The anatomy of a DQG certificate for singlet NbN, (10e, 10o)

The bond length is set to 1.66 Å. H is the Coulomb Hamiltonian of 10 electrons in the 10 natural orbitals of a ¹A₂ CASSCF/def2-TZVP (core potential on Nb) solution, with 5 inner orbitals (3 a₁, 1 b₁, 1 b₂) kept full. This finite model is defined by its integrals in double precision, and its lower bounds say nothing about the continuum.

Orbitals (C2v labels; main atomic weights; outer means beyond the valence shells):
1 (a₁): mainly s (σ); N 2s 85%, Nb 4d 11%
2 (a₁): σ; N 2p 54%, Nb 4d 36%
3 (b₁), 4 (b₂): π; N 2p 60%, Nb 4d 39%
5 (a₁): Nb 5sσ
6 (a₂): Nb 4dδ
7 (b₁), 8 (b₂): π*; Nb 4d 55%, N 2p 38%
9 (a₁): σ*; Nb 4d 40%, N 2p 39%, non-valence 15%
10 (a₁): outer N sσ

The determinant Φ with occupations |2222020000⟩ lies at −110.6268 hartree. E is H's lowest singlet eigenvalue, in millihartree (mEh) from there, and −E will be called the correlation energy. Which spin and symmetry blocks of the D, Q and G conditions carry the lower bound, and which squares hold its slack?

Energy bounds are rounded outwards (lower ones down, upper ones up). The gaps and percentages that follow come from the printed numbers, except the channels' shares in Φ and Ψ, which are rounded to add up to 100%.

⟨H⟩ is linear in the one- and two-electron density matrices (the moments), so its minimum under conditions that every state obeys is a lower bound, here certified in interval arithmetic. The minimizing moments are called the optimum. With annihilators a, occupations n = a†a and their total N, ⟨B†B⟩ ≥ 0 for any linear combination B of monomials aa (D), a†a† (Q) or a†a (G). For aaa (T1) or a†aa (T2), the three-electron terms cancel in ⟨B†B + BB†⟩ ≥ 0. T2′ is ⟨B†B + CC†⟩ ≥ 0, where C is of type a†aa and B adds single annihilators to it. The moments are spin-invariant, and obey the sum rules ⟨X(N − 10)⟩ = ⟨XS_z⟩ = 0 for X = 1 or a†a. So the 10 electrons form 15 singlet and 30 triplet pairs, as do the 10 holes. The singlet operators are P(p,q) = (a_p↑a_q↓ + a_q↑a_p↓)/√2, P(p,p) = a_p↑a_p↓ and C(p,q) = (a†_p↑a_q↑ + a†_p↓a_q↓)/√2, and the triplets are represented by R(p,q) = a_p↑a_q↑ and M(p,q) = a†_p↑a_q↓. Each condition thus splits into a singlet and a triplet channel, which are matrices with a row for each operator.

Full CI (4,788 ¹A₂ functions) gives a state Ψ with the leading weights |2222110000⟩ 0.897, |2211111100⟩ 0.014, |2112111010⟩ 0.014, |2121110110⟩ 0.014, |2202112000⟩ 0.011, |2220110200⟩ 0.011 and occupations 1.981, 1.936, 1.933, 1.933, 1.002, 1.000, 0.068, 0.068, 0.063, 0.016. By symmetry Φ has no weight in it, so the correlation energy here includes a change of configuration. Ψ proves E ≤ −284.615 and is numerically exact, so a lower bound's gap to that is its own slack. DQG gives E ≥ −310.0 in 0.4 s, a gap of 25.385 mEh, or 8.9% of the correlation energy.

The multipliers found write H − L = Σ w B†B, with L the bound and w ≥ 0 in mEh, up to the sum rules and the spin average. So in Φ the squares add up to −L = 310 mEh. These are the largest, with the leading terms of each normalized B (all such details are uncertified).
block | terms of B that annihilate Φ | its other terms | w | ⟨B†B⟩ in Φ | product
G singlet A₁ | 0.44 C(2,9) + 0.40 C(1,10) − 0.40 C(3,7) + … | 0.29 C(6,6) − 0.18 C(7,3) − 0.18 C(8,4) + 0.17 C(9,2) − 0.16 C(1,1) + … | 1650 | 0.10 | 165
G singlet A₁ | 0.40 C(9,10) − 0.38 C(5,5) − 0.37 C(5,9) + … | 0.37 C(6,6) − 0.14 C(2,2) + 0.10 C(3,3) + 0.10 C(4,4) − 0.06 C(1,1) + … | 68.5 | 0.28 | 19.2
Q singlet A₁ | 0.54 P†(6,6) − 0.37 P†(1,9) − 0.28 P†(1,10) + … | 0.62 P†(5,5) + … | 37.2 | 0.39 | 14.5
Q singlet A₁ | 0.85 P†(1,1) + 0.25 P†(2,2) + 0.21 P†(3,3) + … | 0.08 P†(7,7) + 0.08 P†(8,8) + 0.08 P†(9,9) + 0.05 P†(10,10) − 0.02 P†(5,9) + … | 524 | 0.023 | 12.1
That is 68% of the sum.

In Ψ they add up to the gap, and the bound would be exact if every B annihilated Ψ. These are the largest there.
block | terms of B that annihilate Φ | its other terms | w | ⟨B†B⟩ in Ψ | product
G singlet A₁ | 0.44 C(2,9) + 0.40 C(1,10) − 0.40 C(3,7) + … | 0.29 C(6,6) − 0.18 C(7,3) − 0.18 C(8,4) + 0.17 C(9,2) − 0.16 C(1,1) + … | 1650 | 0.0016 | 2.64
Q singlet A₁ | 0.85 P†(1,1) + 0.25 P†(2,2) + 0.21 P†(3,3) + … | 0.08 P†(7,7) + 0.08 P†(8,8) + 0.08 P†(9,9) + 0.05 P†(10,10) − 0.02 P†(5,9) + … | 524 | 0.0026 | 1.36
G triplet A₁ | 0.78 M(1,1) + 0.23 M(10,10) − 0.22 M(6,6) + … | −0.02 M(9,2) + 0.02 M(7,3) + 0.02 M(8,4) + 0.02 M(9,1) + 0.01 M(10,2) + … | 325 | 0.0038 | 1.24
G singlet B₁ | 0.59 C(1,7) + 0.46 C(1,3) − 0.40 C(3,10) + … | 0.04 C(7,1) + 0.02 C(7,2) − 0.02 C(10,3) + 0.01 C(5,3) + 0.01 C(9,3) | 416 | 0.0027 | 1.12
That is 25% of the sum.

Each channel's share of those two sums, over all its squares before rounding, and the bound without it:
channel | rows | in Φ | in Ψ | E ≥ without it | factor on the gap
D singlet | 55 | 6% | 7% | −318.7 | ×1.34
D triplet | 45 | < 1% | 3% | −312.3 | ×1.09
Q singlet | 55 | 12% | 14% | −326.1 | ×1.63
Q triplet | 45 | < 1% | 1% | −310.3 | ×1.01
G singlet | 100 | 76% | 57% | −2541 | ×88.9
G triplet | 100 | 6% | 18% | −322.3 | ×1.48

Without the G singlet, the optimum violates G, for example on orbitals 3, 4 [π] and 7, 8 [π*]. Take B₁ = a†₇↓a₃↓, B₂ = a†₄↓a₈↓ and B₃ = a†₃↑a₇↑.
rounded mean of | Ψ | optimum
B₁†B₁ = n₃↓(1−n₇↓) = n₃↓ − n₃↓n₇↓ | 0.963 | 0.550
B₂†B₂ = (1−n₄↓)n₈↓ = n₈↓ − n₄↓n₈↓ | 0.031 | 0.233
B₃†B₃ = (1−n₃↑)n₇↑ = n₇↑ − n₃↑n₇↑ | 0.031 | 0.233
B₁†B₂ = a†₃↓a₇↓a†₄↓a₈↓ = a†₃↓a†₄↓a₈↓a₇↓ | −0.048 | −0.377
B₁†B₃ = a†₃↓a₇↓a†₃↑a₇↑ = a†₃↑a†₃↓a₇↓a₇↑ | −0.111 | −0.397
B₂†B₃ = a†₈↓a₄↓a†₃↑a₇↑ = −a†₃↑a†₈↓a₇↑a₄↓ | 0.018 | −0.062
For B = B₁ + B₂ + B₃, the last column gives ⟨B†B⟩ = 0.550 + 0.233 + 0.233 − 2×0.377 − 2×0.397 − 2×0.062 = −0.656, against 0.743 in Ψ.

Without the Q singlet, the optimum violates Q, for example on orbitals 2 [σ] and 6 [Nb 4dδ]. Take B₁ = a†₂↑a†₂↓ and B₂ = a†₆↑a†₆↓.
rounded mean of | Ψ | optimum
B₁†B₁ = (1−n₂↑)(1−n₂↓) = 1 − n₂↑ − n₂↓ + n₂↑n₂↓ | 0.013 | 0.003
B₂†B₂ = (1−n₆↑)(1−n₆↓) = 1 − n₆↑ − n₆↓ + n₆↑n₆↓ | 0.000 | −0.011
B₁†B₂ = a₂↓a₂↑a†₆↑a†₆↓ = a†₆↑a†₆↓a₂↓a₂↑ | 0.000 | −0.071
The last column's −0.011 for B₂ is already impossible, and the cross term makes it worse. For B = B₁ + B₂, ⟨B†B⟩ = 0.003 − 0.011 − 2×0.071 = −0.150, against 0.013 in Ψ.

Without the G triplet, the optimum violates G, for example on orbitals 4 [π], 5 [Nb 5sσ], 6 [Nb 4dδ] and 7 [π*]. Take B₁ = a†₄↑a₇↓ and B₂ = a†₅↑a₆↓.
rounded mean of | Ψ | optimum
B₁†B₁ = (1−n₄↑)n₇↓ = n₇↓ − n₄↑n₇↓ | 0.007 | 0.020
B₂†B₂ = (1−n₅↑)n₆↓ = n₆↓ − n₅↑n₆↓ | 0.002 | 0.005
B₁†B₂ = a†₇↓a₄↑a†₅↑a₆↓ = −a†₅↑a†₇↓a₆↓a₄↑ | 0.000 | −0.036
In the last column the cross term's size exceeds the Cauchy–Schwarz limit √(0.020×0.005) = 0.010. For B = B₁ + B₂, ⟨B†B⟩ = 0.020 + 0.005 − 2×0.036 = −0.047, against 0.009 in Ψ.

Without the D singlet, the optimum violates D, for example on orbitals 6 [Nb 4dδ] and 8 [π*]. Take B₁ = a₈↓a₈↑ and B₂ = a₆↓a₆↑.
rounded mean of | Ψ | optimum
B₁†B₁ = n₈↑n₈↓ | 0.015 | 0.016
B₂†B₂ = n₆↑n₆↓ | 0.000 | 0.015
B₁†B₂ = a†₈↑a†₈↓a₆↓a₆↑ | 0.000 | −0.102
In the last column the cross term's size exceeds the Cauchy–Schwarz limit √(0.016×0.015) = 0.015. For B = B₁ + B₂, ⟨B†B⟩ = 0.016 + 0.015 − 2×0.102 = −0.173, against 0.015 in Ψ.

Without the D triplet, the optimum violates D, for example on orbitals 1 [mainly s (σ)], 2 [σ], 9 [σ*] and 10 [outer N sσ]. Take B₁ = a₁₀↑a₁↑ and B₂ = a₉↑a₂↑.
rounded mean of | Ψ | optimum
B₁†B₁ = n₁↑n₁₀↑ | 0.0021 | 0.0017
B₂†B₂ = n₂↑n₉↑ | 0.0031 | 0.0003
B₁†B₂ = a†₁↑a†₁₀↑a₉↑a₂↑ | −0.0008 | −0.0022
In the last column the cross term's size exceeds the Cauchy–Schwarz limit √(0.0017×0.0003) = 0.0007. For B = B₁ + B₂, ⟨B†B⟩ = 0.0017 + 0.0003 − 2×0.0022 = −0.0024, against 0.0036 in Ψ.

Dropping a single symmetry block of G gives these lower bounds, and factors on the gap.
symmetry | rows | singlet | triplet
A₁ | 34 | −2526 (×88.3) | −320.9 (×1.43)
A₂ | 18 | −318.7 (×1.34) | −311.1 (×1.04)
B₁ | 24 | −320.5 (×1.41) | −310.4 (×1.02)
B₂ | 24 | −320.5 (×1.41) | −310.4 (×1.02)

Adding three-index channels to DQG, one at a time:
added | rows | E ≥ | gap closed | seconds
T1 doublet | 330 | −297.85 | 48% | 0.9
T1 quartet | 120 | −307.7 | 9.1% | 0.5
T2′ doublet | 1010 | −286.521 | 92% | 6.1
T2′ quartet | 450 | −298.44 | 46% | 1.1
all four | 1910 | −286.521 | 92% | 8.2